H beside a point charge of −0.25 at a separation of 10, lowest π state: a two-sided bound from Temple's inequality, and the terms that raise the lower bound

An electron moves around two fixed point charges on the z axis: A, of charge 1, at z = −5, and B, of charge −0.25, at z = 5. Its distances are a from A and b from B. E is the lowest level with angular momentum 1 about the z axis. In atomic units, without the constant Coulomb energy between A and B,
  H = −∇²/2 + V, with V = 1/(4b) − 1/a.
The task is to bound E from both sides, without a basis set. Proved bounds are rounded outwards at each step, starting from unrounded values. The window and the final percentages come from the printed energies, and a number after “at most” is rounded up.

The configurations are |a − b| ≤ 10 ≤ a + b. Let c = (a² + b² − 100)/(2ab), the cosine of the angle between the directions to A and B. The lowest state is unique and has no nodes beyond those that its symmetry forces, so it is χ times a function of a and b, where χ = x + iy. As ∇²χ = 0, ∇²(χf) = χΔf, where Δf = ∇²f + 2∇χ·∇f/χ. Then
  |∇a|² = 1, |∇b|² = 1, ∇a·∇b = c, Δa = 4/a, Δb = 4/b.

Let E₁ be the next level among states of this form, or the start of their continuum if there is none. On these states (H − E)(H − E₁) ≥ 0, as no level lies between. For a trial state with mean ⟨H⟩ < E₁ and variance σ² = ⟨H²⟩ − ⟨H⟩², that gives
  ⟨H⟩ − σ²/(E₁ − ⟨H⟩) ≤ E ≤ ⟨H⟩ (Temple's inequality).
E₁ may be replaced by a proved lower bound that is still above ⟨H⟩, but not by a variational estimate, which is too high. So first bound E₁ from below.

Leaving out the nonnegative term 1/(4b) can only lower each level. What is left is K = −∇²/2 − 1/a. This is hydrogen-like, with levels −1/(2n²), and among all states with this angular momentum about the axis there is one with n = 2 below those with n = 3. This proves E₁ ≥ −1/18 ≥ −0.0556.

So use E₁ ≥ −0.0556. Now take ψ = χP exp(−S). For any function g,
  H(χg exp(−S)) = χ(Wg + ∇S·∇g − Δg/2) exp(−S), with W = V + ΔS/2 − |∇S|²/2.
The variance is the mean square of Hψ/ψ − ⟨H⟩, the deviation of the local energy. Each round shows how much of it lies in a few regions, but chooses its term by scanning a fixed list of 19 terms for P and 3 for S. A constant in a denominator is tried at two values, and the better is used. Terms are ranked by the lower bound that they give. The best term, one of the next four, the one with the lowest ⟨H⟩ and a few drawn at random are shortlisted and optimized more thoroughly, and the best of them is kept. A large variational calculation, which is no part of the proof, is done first to set the regions and the constants, to measure gains and to judge when to stop.
The tables below are only computed. Those of the shortlists use unrounded values, and leave out near-ties with the best. For each state that is kept, P is optimized again after S is rounded, and ⟨H⟩ and σ² are enclosed by quadrature with rigorous error bounds.

Start with S = 0.502a − 0.02b and P = 1. The local energy is
  W = 0.004/a + 0.21/b − 0.126202 + 0.01004c,
so its mean and variance follow from those of its terms, which are shown rounded:
  term | mean | covariances with the terms so far
  1/a | 0.246930 | 0.020568
  1/b | 0.0921477 | 0.0006212, 0.00045423
  c | 0.406963 | −0.018212, −0.0071001, 0.14906
Then ⟨H⟩ ≈ −0.1017774 and σ² ≤ 5.03×10⁻⁶. Temple's correction is at most 5.03×10⁻⁶/0.0461 ≤ 1.10×10⁻⁴, which proves −0.101888 ≤ E ≤ −0.101777.

Round 1. Of four regions, which may overlap, those with the most variance are:
  region | probability | share of σ² | mean deviation there
  b < 5 | under 0.5% | 27% | 0.023
  a > 8 | 11% | 41% | −0.0008
  c < −0.2 | 9% | 33% | −0.0003
With S = αa + βb, some shortlisted terms for P have these values of ∇S·∇g − Δg/2:
  g = 1/(a + b): 2/(a(a + b)²) + 2/(b(a + b)²) − α(1 + c)/(a + b)² − β(1 + c)/(a + b)² − 2(1 + c)/(a + b)³
  g = 1/(5 + b)²: 4/(b(5 + b)³) − 2β/(5 + b)³ − 2αc/(5 + b)³ − 3/(5 + b)⁴
  g = b²: −5 + 2βb + 2αbc
  g = ab: −2a/b − 2b/a − c + αb + βa + αac + βbc
  g = a(a − b)²: 4a²/b − 14a − 2b²/a + 10b + 4ac − 2bc + 3αa² − 4αab + αb² − 2βa² + 2βab − 2αa²c + 2αabc + 3βa²c − 4βabc + βb²c
  g = b(a − b)²: −2a²/b + 10a + 4b²/a − 14b − 2ac + 4bc + 2αab − 2αb² + βa² − 4βab + 3βb² + αa²c − 4αabc + 3αb²c + 2βabc − 2βb²c
With all the parameters optimized again for each shortlisted term:
  term | its coefficient | ⟨H⟩ | σ² | lower bound
  1/(a + b) in P | 0.91 | −0.10178696 | 4.06×10⁻⁶ | −0.1018748
  1/(5 + b)² in P | −10 | −0.10176692 | 4.75×10⁻⁶ | −0.1018698
  b² in P | −0.00032 | −0.10176614 | 5.40×10⁻⁶ | −0.1018831
  ab in P | 0.0033 | −0.10180440 | 9.21×10⁻⁷ | −0.1018243
  a(a − b)² in P | no gain (meaning under about 1% of what is left to gain)
  b(a − b)² in P | −0.000051 | −0.10179325 | 2.23×10⁻⁶ | −0.1018415
Keep ab in P. Rounded, S = 0.532a − 0.012b and P = 1 + 0.0032ab.
Then ⟨H⟩ ≈ −0.10180407 and σ² ≤ 9.44×10⁻⁷. Temple's correction is at most 9.44×10⁻⁷/0.0462 ≤ 2.05×10⁻⁵, which proves −0.1018246 ≤ E ≤ −0.1018040.

Round 2. Of four regions, which may overlap, those with the most variance are:
  region | probability | share of σ² | mean deviation there
  b < 5 | under 0.5% | 28% | 0.010
  a > 8 | 11% | 46% | 0.0011
  c < −0.2 | 8% | 20% | 0.0002
With S = αa + βb, some shortlisted terms for P have these values of ∇S·∇g − Δg/2:
  g = (a + b)²: −4(a + b)/a − 4(a + b)/b − 2(1 + c) + 2α(1 + c)(a + b) + 2β(1 + c)(a + b)
  g = (a − b)⁴: −8(a − b)³/a + 8(a − b)³/b + 12(a − b)²(c − 1) + 4α(1 − c)(a − b)³ + 4β(a − b)³(c − 1)
  g = b: −2/b + β + αc
  g = 1/(5 + b): 2/(b(5 + b)²) − β/(5 + b)² − αc/(5 + b)² − 1/(5 + b)³
With all the parameters optimized again for each shortlisted term:
  term | its coefficient | ⟨H⟩ | σ² | lower bound
  (a − b)² in S | 0.00059 | −0.10181018 | 2.88×10⁻⁷ | −0.1018164
  (a + b)² in P | −0.00053 | −0.10180958 | 3.93×10⁻⁷ | −0.1018181
  (a − b)/(a + b) in P | 0.010 | −0.10180534 | 8.63×10⁻⁷ | −0.1018240
  (a − b)⁴ in P | no gain
  b in P | 0.026 | −0.10180786 | 4.22×10⁻⁷ | −0.1018170
  1/(5 + b) in P | −1.5 | −0.10180942 | 3.04×10⁻⁷ | −0.1018160
Keep 1/(5 + b) in P, although (a − b)² in S gives a lower ⟨H⟩. Rounded, S = 0.531a − 0.004b and P = 1 + 0.0029ab − 1.5/(5 + b).
Then ⟨H⟩ ≈ −0.101809220 and σ² ≤ 3.20×10⁻⁷. Temple's correction is at most 3.20×10⁻⁷/0.0462 ≤ 6.93×10⁻⁶, which proves −0.10181616 ≤ E ≤ −0.10180922.

Round 3. Of four regions, which may overlap, those with the most variance are:
  region | probability | share of σ² | mean deviation there
  b < 5 | under 0.5% | 26% | 0.0039
  a > 8 | 11% | 67% | 0.0005
  c < −0.2 | 8% | 16% | −0.00026
With all the parameters optimized again for each shortlisted term:
  term | its coefficient | ⟨H⟩ | σ² | lower bound
  (a − b)³ in S | 0.000014 | −0.10180948 | 2.65×10⁻⁷ | −0.1018152
  (a − b)² in S | 0.00031 | −0.10181010 | 2.46×10⁻⁷ | −0.1018154
  (a − b)⁴ in P | 0.00000099 | −0.10180970 | 2.43×10⁻⁷ | −0.1018150
Keep (a − b)⁴ in P, although (a − b)² in S gives a lower ⟨H⟩. Rounded, S = 0.537a + 0.0006b and P = 1 + 0.00367ab − 1.7/(5 + b) + 0.000001(a − b)⁴.
Then ⟨H⟩ ≈ −0.101809705 and σ² ≤ 2.44×10⁻⁷. Temple's correction is at most 2.44×10⁻⁷/0.0462 ≤ 5.29×10⁻⁶, which proves −0.10181500 ≤ E ≤ −0.10180970.

Round 4. Of four regions, which may overlap, those with the most variance are:
  region | probability | share of σ² | mean deviation there
  b < 5 | under 0.5% | 23% | 0.0014
  a > 8 | 11% | 67% | 0.0003
  c < −0.2 | 8% | 15% | −0.00011
With S = αa + βb, some shortlisted terms for P have these values of ∇S·∇g − Δg/2:
  g = 1/(10 + a + b): 2/(a(10 + a + b)²) + 2/(b(10 + a + b)²) − α(1 + c)/(10 + a + b)² − β(1 + c)/(10 + a + b)² − 2(1 + c)/(10 + a + b)³
  g = 1/(20 + b)²: 4/(b(20 + b)³) − 2β/(20 + b)³ − 2αc/(20 + b)³ − 3/(20 + b)⁴
With all the parameters optimized again for each shortlisted term:
  term | its coefficient | ⟨H⟩ | σ² | lower bound
  (a − b)/(a + b) in P | 0.013 | −0.101809799 | 2.06×10⁻⁷ | −0.10181426
  1/(10 + a + b) in P | −0.77 | −0.101809636 | 2.18×10⁻⁷ | −0.10181436
  (a + b)² in P | −0.00066 | −0.101810775 | 1.15×10⁻⁷ | −0.10181326
  1/(20 + b)² in P | −140 | −0.101809496 | 2.36×10⁻⁷ | −0.10181461
Keep (a + b)² in P. Rounded, S = 0.53a − 0.015b and P = 1 + 0.00463ab − 1/(5 + b) + 0.0000018(a − b)⁴ − 0.00063(a + b)².
Then ⟨H⟩ ≈ −0.101810709 and σ² ≤ 1.20×10⁻⁷. Temple's correction is at most 1.20×10⁻⁷/0.0462 ≤ 2.60×10⁻⁶, which proves −0.10181331 ≤ E ≤ −0.10181070.

Round 5. Of four regions, which may overlap, those with the most variance are:
  region | probability | share of σ² | mean deviation there
  b < 5 | under 0.5% | 36% | 0.0012
  a > 8 | 11% | 62% | 0.00019
  c < −0.2 | 8% | 22% | −0.00015
With S = αa + βb, some shortlisted terms for P have these values of ∇S·∇g − Δg/2:
  g = (a − b)⁶: −12(a − b)⁵/a + 12(a − b)⁵/b + 30(a − b)⁴(c − 1) + 6α(1 − c)(a − b)⁵ + 6β(a − b)⁵(c − 1)
  g = (a − b)³: −6(a − b)²/a + 6(a − b)²/b + 6(a − b)(c − 1) + 3α(1 − c)(a − b)² + 3β(a − b)²(c − 1)
With all the parameters optimized again for each shortlisted term:
  term | its coefficient | ⟨H⟩ | σ² | lower bound
  (a − b)⁶ in P | −0.000000011 | −0.101810860 | 9.60×10⁻⁸ | −0.10181294
  b(a − b)² in P | no gain
  (a − b)³ in P | −0.000061 | −0.101811017 | 4.60×10⁻⁸ | −0.10181201
Keep (a − b)³ in P. Rounded, S = 0.528a − 0.022b and P = 1 + 0.00643ab − 0.46/(5 + b) − 0.0000011(a − b)⁴ − 0.0012(a + b)² − 0.0000627(a − b)³.
Then ⟨H⟩ ≈ −0.101810993 and σ² ≤ 4.79×10⁻⁸. Temple's correction is at most 4.79×10⁻⁸/0.0462 ≤ 1.04×10⁻⁶, which proves −0.10181204 ≤ E ≤ −0.10181099.
In one more round, the computed lower bound comes within the search's tolerance of the large calculation's E, and the search stops without proving it.

The window is 1.1×10⁻⁶ wide, at most 1.1×10⁻⁵ of the binding energy below the continuum for this symmetry at 0. The large variational calculation gives E ≈ −0.10181132 and E₁ ≤ −0.04 (computed). So 69% of the window lies below E, and a better bound on E₁ could cut Temple's correction by at most 26%.